Frustrating spins 1/2 and 3/2 on a sawtooth ring of 3 triangles

Sites 1, 3, 5 have spin s = 1/2; sites 2, 4, 6 have spin s = 3/2. H = Σ J Sᵢ·Sⱼ over 9 bonds:
J = 1 on 1–2, 1–6, 2–3, 3–4, 4–5, 5–6
J = x on 1–3, 1–5, 3–5
As x rises from 0, bound the first point x* at which the ground state's total spin changes.

Bounds are rounded outwards (lower ones down, upper ones up), and the intercepts and slopes of the states' lines are rounded up. Percentages come from the printed bounds.

Write H = A + xB. For x ≤ 0, Lieb–Mattis applies to the sublattices {1,3,5} and {2,4,6}, of spins 3×1/2 = 3/2 and 3×3/2 = 9/2, so S = 3. Let E be the lowest energy with S = 3, and F that of the other 6 sectors. Certified diagonalization (<0.1 s) gives, at x = 0:
S | multiplets | energy ≥ | slope ⟨B⟩ ≤
0 | 8 | −3.823 | 0.001
1 | 21 | −4.310 | 0.406
2 | 25 | −5.103 | 0.543
3 | 20 | −5.915 | 0.620
4 | 12 | −3.042 | 0.670
5 | 5 | 0.499 | 0.751
6 | 1 | 4.499 | 0.751

Split B into solvable pieces, with S(…) summing spins:
  0.5 S(1,3,5)² ≥ 0.5×(1/2)×(3/2) = 0.375
Subtract the squares' s(s+1) terms, 1.5×0.75 = 1.125. So B ≥ 0.375 − 1.125 = −0.75. By Weyl, F ≥ −5.103 − 0.75x while E's state at x = 0 gives E ≤ −5.914 + 0.62x, so x* ≥ 0.811/1.37 ≥ 0.591.

E and F are concave, so they lie above their chords and below their states' lines ⟨A⟩ + x⟨B⟩. The spin holds while one of E's lines is under F's chords, and has changed once one of F's lines is under E's chords. A coarse scan first finds the spin changed at x = 3, so start there.
x = 3: E ≥ −4.991 with line −4.3 − 0.229x, and F ≥ −5.111 (S = 0) with line −3.17 − 0.646x.
  −5.914 + 0.62x minus F's chord is −0.811 at 0 and 1.057 at 3, so x* ≥ 3×0.811/1.868 ≥ 1.30.
  −3.17 − 0.646x minus E's chord is 2.745 at 0 and −0.117 at 3, so x* ≤ 3×2.745/2.862 ≤ 2.88.
x = 2: E ≥ −4.979 with line −5.391 + 0.207x, and F ≥ −4.539 (S = 2) with line −4.213 − 0.162x.
  [0, 2] is safe: at worst, where two of E's lines meet at 0.523/0.413, −5.128 < −4.746.
  −4.3 − 0.229x minus F's chord is −0.219 at 2 and 0.124 at 3, so x* ≥ 2 + 1×0.219/0.343 ≥ 2.63.
  −3.17 − 0.646x minus E's chord is 0.517 at 2 and −0.117 at 3, so x* ≤ 2 + 1×0.517/0.634 ≤ 2.82.
x = 2.7: E ≥ −4.941 with line −4.662 − 0.102x, and F ≥ −4.919 (S = 0) with line −3.223 − 0.627x.
  [2, 2.7] is safe: at worst, at 2.7, −4.937 < −4.919.
  −4.662 − 0.102x minus F's chord is −0.0184 at 2.7 and 0.143 at 3, so x* ≥ 2.7 + 0.3×0.0184/0.1614 ≥ 2.734.
  −3.223 − 0.627x minus E's chord is 0.0251 at 2.7 and −0.113 at 3, so x* ≤ 2.7 + 0.3×0.0251/0.1381 ≤ 2.755.
x = 2.76: E ≥ −4.9474 with line −4.59 − 0.1294x, and F ≥ −4.9567 (S = 0) with line −3.2123 − 0.6319x.
  −4.59 − 0.1294x minus F's chord is −0.02038 at 2.7 and 0.009556 at 2.76, so x* ≥ 2.7 + 0.06×0.02038/0.029936 ≥ 2.7408.
  −3.2123 − 0.6319x minus E's chord is 0.02257 at 2.7 and −0.008944 at 2.76, so x* ≤ 2.7 + 0.06×0.02257/0.031514 ≤ 2.7430.

So 2.7408 ≤ x* ≤ 2.7430. The width is 0.080% of the lower end, and Weyl's bound reached 22% of that end. To first order in x, S = 0 would cross at (−3.823 + 5.915)/(0.62 − 0.001) ≈ 3.38. Classical spins start to cant near 1.50. Further diagonalization finds a ground state with S = 0 at x = 2.75, 3, 5 and 10.